Heat-bath dynamics of sequences of 5 letters with forbidden neighbours

Each site of an infinite chain holds one of a, b, c, d, e. There may be no string be, cd, ce, dc, de, eb, ec or ed. All allowed configurations have equal weight. At rate 1 each site is redrawn given all the others. Bound the generator's gap Δ in equilibrium.

All bounds are rounded outwards (lower ones down, upper ones up). The percentage width comes from the printed bounds.

Minus the generator is H = Σhᵢ, with projectors hᵢ = 1 − (conditional average over site i). In each context, with a dot for that site, the odds of a:b:c:d:e are
1:1:1:1:1 in a·a
1:1:1:1:0 in a·b b·a b·b
1:1:1:0:0 in a·c b·c c·a c·b c·c
1:1:0:1:0 in a·d b·d d·a d·b d·d
1:0:0:0:1 in a·e e·a e·e
1:1:0:0:0 in c·d d·c
Elsewhere its value is forced.
The moves connect all fillings of 2 or more sites, so only constants are invariant.

Path coupling gives Δ ≥ κ if a one-site difference between two copies always heals faster, by κ, than it spreads. The same update rule extends to forbidden configurations, so the copies may pass through those. The difference heals at rate 1, and spreads at the total variation by which it shifts a neighbour's law. When the site beyond is a, b, c, d, e, that is:
difference | either side | worst total
a/b | 1/5, 0, 0, 0, 1/2 | 1
a/c | 2/5, 1/4, 0, 1/3, 1/2 | 1
a/d | 2/5, 1/4, 1/3, 0, 1/2 | 1
a/e | 3/5, 3/4, 2/3, 2/3, 0 | 3/2
b/c | 1/4, 1/4, 0, 1/3, 0 | 2/3
b/d | 1/4, 1/4, 1/3, 0, 0 | 2/3
b/e | 3/4, 3/4, 2/3, 2/3, 1/2 | 3/2
c/d | 1/3, 1/3, 1/3, 1/3, 0 | 2/3
c/e | 2/3, 2/3, 2/3, 1/2, 1/2 | 4/3
d/e | 2/3, 2/3, 1/2, 2/3, 1/2 | 4/3
So κ = 1 − 3/2 = −1/2, which fails.

H² is H plus anticommutators, and only nearby ones can be negative. They obey {hᵢ,hⱼ} ≥ −c(hᵢ + hⱼ), with c the largest canonical correlation below 1 between the two sites, given the rest. The leading cases, one for each nonzero value:
context | joint weights | c²
a··a | [[1,1,1,1,1], [1,1,1,1,0], [1,1,1,0,0], [1,1,0,1,0], [1,0,0,0,1]] | (9x − 1)(14400x³ − 5236x² + 221x − 1) = 0, x = 0.316
a··b | [[1,1,1,1,0], [1,1,1,1,0], [1,1,1,0,0], [1,1,0,1,0], [1,0,0,0,0]] | (9x − 1)(360x² − 61x + 1) = 0, x = 0.151
a··c | [[1,1,1,0,0], [1,1,1,0,0], [1,1,1,0,0], [1,1,0,0,0], [1,0,0,0,0]] | 120x² − 25x + 1 = 0, x = (25 + √145)/240
a··e | [[1,0,0,0,1], [1,0,0,0,0], [1,0,0,0,0], [1,0,0,0,0], [1,0,0,0,1]] | 3/10
b··b | [[1,1,1,1,0], [1,1,1,1,0], [1,1,1,0,0], [1,1,0,1,0], [0,0,0,0,0]] | (36x − 1)(9x − 1) = 0, x = 1/9
b··c | [[1,1,1,0,0], [1,1,1,0,0], [1,1,1,0,0], [1,1,0,0,0], [0,0,0,0,0]] | 1/12
b··e | [[1,0,0,0,1], [1,0,0,0,0], [1,0,0,0,0], [1,0,0,0,0], [0,0,0,0,0]] | 3/8
c··e | [[1,0,0,0,1], [1,0,0,0,0], [1,0,0,0,0], [0,0,0,0,0], [0,0,0,0,0]] | 1/3
So c ≤ 0.613: H² ≥ (1 − 2c)H has coefficient −0.226 and fails.

The transfer matrix on a, b, c, d, e is [[1,1,1,1,1], [1,1,1,1,0], [1,1,1,0,0], [1,1,0,1,0], [1,0,0,0,1]]. From (x − 1)(x⁴ − 4x³ + 4x + 1) = 0 its top eigenvalue is 3.686, with eigenvector (1, 0.8990, 0.7071, 0.7071, 0.3724). Unrounded, these give P(a) = 0.339, P(b) = 0.274, P(c) = 0.170, P(d) = 0.170, P(e) = 0.047.

Upper bounds. A test function Σₓe^(ikx)uₓ gives Δ ≤ f/S, its Dirichlet form over its variance, per site. Below, [w] is 1 where the string w occurs and 0 elsewhere. For u = [e] at k = 0, f sums probability × rate × |change|² over one direction of each move that contributes: a(e→a)a 0.02498 × 1/5 × 1; a(e→a)e 0.009303 × 1/2 × 1; a(e→b)a 0.02498 × 1/5 × 1; a(e→c)a 0.02498 × 1/5 × 1; a(e→d)a 0.02498 × 1/5 × 1; e(e→a) 0.01277 × 1/2 × 1. S is the Fourier sum of the covariances at all distances, and both come from unrounded values. The best few distinct bounds from each length of string, with k the best multiple of π/2 or π/3 for each u:
u | mean | covariance at distance 0, 1, … | k | S | f | Δ ≤
[e] | 0.0471 | 0.0448, 0.0106, 0.00471 | 0 | 0.0803 | 0.0310 | 0.387
[b] − [e] | 0.227 | 0.270, 0.0356, 0.0193 | 0 | 0.3991 | 0.2284 | 0.573
[c] − [d] | 0 | 0.339, 0.0921, 0.0250 | 0 | 0.592 | 0.286 | 0.484
[c] − [e] | 0.123 | 0.202, 0.0438, 0.0162 | 0 | 0.337 | 0.163 | 0.484
[ae] | 0.0343 | 0.0331, −0.00118, 0.00135 | 0 | 0.0342 | 0.0217 | 0.635
[ee] | 0.0128 | 0.0126, 0.00330, 0.000777 | 0 | 0.0218 | 0.0162 | 0.744
Optimizing u on 2, 3, 4 sites (12, 46, 168 parameters, 0.09 s) gives Δ ≤ 0.321, 0.297, 0.295 at k = 0.

Lower bounds. Let εₘ be the least nonzero level of m consecutive terms with the worst fixed boundary. Terms more than 1 apart commute, so their products are ≥ 0, and ‖h‖ ≤ 1. Squaring the block and adding its translates, as Knabe did, then gives Δ ≥ (mεₘ − 1)/(m − 1). Gosset and Mozgunov's weights j(m + 1 − j) on the terms give (25/21)(ε₄ − 1/5) at m = 4. A semidefinite program also finds a γ for which H² − γH splits into positive m-term pieces and positive distant products, so Δ ≥ γ.
m | largest matrix | εₘ ≥ | that boundary | Knabe | Gosset–Mozgunov | unknowns in the program | γ | seconds
2 | 17 | 0.3876 | b…e | none | none | 63 | fails (≈ −0.14) | 0.1
3 | 63 | 0.3291 | a…e | none | 0.0404 | 1141 | 0.214 | 1
4 | 231 | 0.2871 | e…e | 0.0494 | 0.103 | – | not run | 0.1

So 0.214 ≤ Δ ≤ 0.295, a width of 27% of the upper bound.